Classical spins with off-diagonal and Dzyaloshinskii–Moriya terms on the honeycomb lattice, with J₁, Γ₁, D₁ and J₂

The infinite honeycomb lattice consists of the integer points (x, y) with x − y not divisible by 3, with metric R² = x² + xy + y². Each site has a classical unit vector S in three dimensions, and each pair of class 1 has the energy J₁ S·S′ − Γ₁ n_αn_β(S_αS′_β + S_βS′_α) + D₁ n·(S×S′) and each pair of class 2 has the energy J₂ S·S′. For the separation (x, y) from S to S′, n is the shortest integer vector along (x + y, −x, −y), and α, β are the axes on which n is not zero.

class | R² | example | pairs per site
1 | 1 | (1,0) to (0,1) | 3/2
2 | 3 | (2,0) to (0,1) | 3

Bound the ground-state energy per site, E₀, for (J₁, Γ₁, D₁, J₂) = (2, 6, −6, −1), (−2, −5, −3, 1), (−3, 4, −2, −2) and (−6, 2, −6, 3).

Decimal bounds, including those on singular values, are rounded outwards (lower ones down, upper ones up). Gaps come from the printed bounds.

The Luttinger–Tisza method relaxes |S| = 1 on every site to ⟨|S|²⟩ = 1 on average. The energy is then a quadratic form in Fourier modes, so E₀ ≥ min λ(k), where λ is the lowest eigenvalue of Λ = ½ Σ M e^(ik·r), summed over the separations r from one sublattice to another, with M the matrix of a bond S·MS′. Here k·r = ux + vy, and the sublattices are those of (0,1) and (1,0). The nonzero upper entries are
Λ(1x,1x) = Λ(1y,1y) = Λ(1z,1z) = Λ(2x,2x) = Λ(2y,2y) = Λ(2z,2z) = J₂(cos(2u−v) + cos(u+v) + cos(u−2v))
Λ(1x,2x) = Λ(1y,2y) = Λ(1z,2z) = (1/2)J₁(e^(i(u−v)) + e^(iv) + e^(−iu))
Λ(1x,2y) = (1/2)Γ₁ e^(−iu) + (1/2)D₁(e^(i(u−v)) − e^(iv))
Λ(1x,2z) = (1/2)Γ₁ e^(iv) + (1/2)D₁(e^(i(u−v)) − e^(−iu))
Λ(1y,2x) = (1/2)Γ₁ e^(−iu) − (1/2)D₁(e^(i(u−v)) − e^(iv))
Λ(1y,2z) = (1/2)Γ₁ e^(i(u−v)) + (1/2)D₁(e^(iv) − e^(−iu))
Λ(1z,2x) = (1/2)Γ₁ e^(iv) − (1/2)D₁(e^(i(u−v)) − e^(−iu))
Λ(1z,2y) = (1/2)Γ₁ e^(i(u−v)) − (1/2)D₁(e^(iv) − e^(−iu))

Symmetric points of the zone, with some exact eigenvalues, are:
k₁ = (0°, 0°): (6J₂ − 3J₁ − 2Γ₁)/2, (Γ₁ + 6J₂ − 3J₁)/2 (×2), (3J₁ − Γ₁ + 6J₂)/2 (×2), (3J₁ + 2Γ₁ + 6J₂)/2
k₂ = (120°, 0°): (−Γ₁ − 3D₁ − 3J₂)/2, (Γ₁ − 3D₁ − 3J₂)/2, (−2Γ₁ − 3J₂)/2, (2Γ₁ − 3J₂)/2, (3D₁ − Γ₁ − 3J₂)/2, (Γ₁ + 3D₁ − 3J₂)/2
k₃ = (120°, 60°): (−J₁ − Γ₁ − 2J₂)/2, (J₁ + Γ₁ − 2J₂)/2, and four more

For (2, 6, −6, −1), the largest singular value of M is at most 12.849 in class 1 and 1 in class 2, so term by term E₀ ≥ −(3/2)·12.849 − 3·1 ≥ −22.28.
In floating point, λ = −12, −21/2, −12 at the symmetric points. The least found is −134/11, at k = (28.3°, −28.3°). A grid of N steps along each reciprocal period misses at most B(2π/N)²/8, where B sums bounds on Λ's second derivatives in those phases. With B = 40/3, the grids N = 8, 64, 8192 (refined only where needed, in interval arithmetic) have the least λ = −12.1803, −12.1818, −134/11, and so prove E₀ ≥ −13.3, −12.198, −12.1819, in 0.4 s. The eigenvector there is elliptical, with axis ratio 0.61 on the first sublattice.
Coplanar spins, optimized in the 12-site cell with periods (1,1), (9,−9) (directions not listed), have energies per site, coupling by coupling, of (−2.2523, −4.6069, −3.4847, −1.7325) and E ≤ −12.0764. So −12.1819 ≤ E₀ ≤ −12.0764. Relative to the size of the upper bound, the gaps were 84% (terms) and 0.87% (Luttinger–Tisza).

For (−2, −5, −3, 1), the largest singular value of M is at most 8.685 in class 1 and 1 in class 2, so term by term E₀ ≥ −(3/2)·8.685 − 3·1 ≥ −16.03.
Here λ = −5, −17/2, −9 at the symmetric points. The least found is −9, at k₃. With B = 94/9, the grids N = 8, 64, 8192 each have the least λ = −9, and so prove E₀ ≥ −9.81, −9.013, −9.0001, in 0.1 s.
Coplanar spins with periods (1,1), (3,−3), pointing along [7,−1,−1] at (1,0); [−1,−5,−5] at (0,1); [1,5,5] at (2,0); [−7,1,1] at (0,2), have energies (1/17, −65/17, −72/17, −1) and E = −9. So −9.0001 ≤ E₀ ≤ −9. The gaps were 78% (terms) and 0.0011% (Luttinger–Tisza, all from the grid and rounding).

For (−3, 4, −2, −2), the largest singular value of M is 7 in class 1 and 2 in class 2, so term by term E₀ ≥ −(3/2)·7 − 3·2 = −33/2.
Here λ = −25/2, −2, −4.7749 at the symmetric points. The least found is −25/2, at k₁. With B = 124/9, the grids N = 8, 64, 8192 each have the least λ = −25/2, and so prove E₀ ≥ −13.6, −12.517, −12.5001.
Parallel spins along (−1,0,1) have energies (−9/2, −2, 0, −6) and E = −25/2. So −12.5001 ≤ E₀ ≤ −25/2. The gaps were 32% (terms) and 0.00080% (Luttinger–Tisza, all from the grid and rounding).

For (−6, 2, −6, 3), the largest singular value of M is at most 10.849 in class 1 and 3 in class 2, so term by term E₀ ≥ −(3/2)·10.849 − 3·3 ≥ −25.28.
Here λ = −1, −29/2, −13.6788 at the symmetric points. The least found is −29/2, at k₂. With B = 208/9, the grids N = 8, 64, 8192 have the least λ = −14.3196, −14.4977, −14.5000, and so prove E₀ ≥ −16.2, −14.526, −14.5001.
Noncoplanar spins, optimized in the 30-site cell with periods (3,−3), (6,9) (directions not listed), have energies (−2.0865, −0.2322, −8.2620, −3.5340) and E ≤ −14.1147. So −14.5001 ≤ E₀ ≤ −14.1147. The gaps were 79% (terms) and 2.7% (Luttinger–Tisza).